Frustrating spins 1/2 and 7/2 on a doubly bridged pair of triangles

Sites 1…5 have spin s = 1/2; site 6 has spin s = 7/2. H = Σ J Sᵢ·Sⱼ over 8 bonds:
J = 1 on 2–5, 3–4, 4–6, 5–6
J = −1 on 1–3
J = x on 1–2, 2–3, 4–5
As x rises from 0, bound the first point x* at which the ground state's total spin changes.

Bounds are rounded outwards (lower ones down, upper ones up), and the intercepts and slopes of the states' lines are rounded up. Percentages come from the printed bounds.

Write H = A + xB. For x ≤ 0, Lieb–Mattis applies to the sublattices {1,2,3,6} and {4,5}, of spins 3×1/2 + 7/2 = 5 and 2×1/2 = 1, so S = 4. Let E be the lowest energy with S = 4, and F that of the other 5 sectors. Certified diagonalization (<0.1 s) gives, at x = 0:
S | multiplets | energy ≥ | slope ⟨B⟩ ≤
1 | 1 | −4.251 | 0.751
2 | 5 | −4.763 | −0.594
3 | 10 | −5.026 | −0.082
4 | 10 | −5.234 | 0.724
5 | 5 | −1.192 | 0.748
6 | 1 | 3.749 | 0.751

Split B into solvable pieces, with S(…) summing spins:
  S₂·S(1,3) ≥ −(1/2)×(1 + 1) = −1
  S₄·S₅ ≥ −(1/2)×(1/2 + 1) = −0.75
So B ≥ −1 − 0.75 = −1.75. By Weyl, F ≥ −5.026 − 1.75x while E's state at x = 0 gives E ≤ −5.233 + 0.724x, so x* ≥ 0.207/2.474 ≥ 0.0836.

E and F are concave, so they lie above their chords and below their states' lines ⟨A⟩ + x⟨B⟩. The spin holds while one of E's lines is under F's chords, and has changed once one of F's lines is under E's chords. A coarse scan first finds the spin changed at x = 0.5, so start there.
x = 0.5: E ≥ −4.875 with line −5.227 + 0.706x, and F ≥ −5.29 (S = 3) with line −4.941 − 0.695x.
  −5.233 + 0.724x minus F's chord is −0.207 at 0 and 0.419 at 0.5, so x* ≥ 0.5×0.207/0.626 ≥ 0.165.
  −4.941 − 0.695x minus E's chord is 0.293 at 0 and −0.4135 at 0.5, so x* ≤ 0.5×0.293/0.7065 ≤ 0.208.
x = 0.19: E ≥ −5.096 with line −5.232 + 0.719x, and F ≥ −5.092 (S = 3) with line −4.99 − 0.533x.
  [0, 0.19] is safe: at worst, at 0.19, −5.095 < −5.092.
  −5.233 + 0.724x minus F's chord is −0.00344 at 0.19 and 0.419 at 0.5, so x* ≥ 0.19 + 0.31×0.00344/0.42244 ≥ 0.1925.
  −4.99 − 0.533x minus E's chord is 0.00473 at 0.19 and −0.3815 at 0.5, so x* ≤ 0.19 + 0.31×0.00473/0.38623 ≤ 0.1938.
x = 0.1944: E ≥ −5.0928 with line −5.2324 + 0.7187x, and F ≥ −5.0939 (S = 3) with line −4.9891 − 0.5385x.
  −5.2324 + 0.7187x minus F's chord is −0.003847 at 0.19 and 0.00121528 at 0.1944, so x* ≥ 0.19 + 0.0044×0.003847/0.00506228 ≥ 0.1933.
  −4.9891 − 0.5385x minus E's chord is 0.004585 at 0.19 and −0.0009844 at 0.1944, so x* ≤ 0.19 + 0.0044×0.004585/0.0055694 ≤ 0.1937.

So 0.1933 ≤ x* ≤ 0.1937. The width is 0.21% of the lower end, and Weyl's bound reached 43% of that end. To first order in x, S = 3 would cross at (−5.026 + 5.234)/(0.724 + 0.082) ≈ 0.258. Classical spins start to cant near 0.194. Further diagonalization finds a ground state with S = 3 at x = 0.195, 0.5, 1, 1.5, 2, 3, 5 and 10.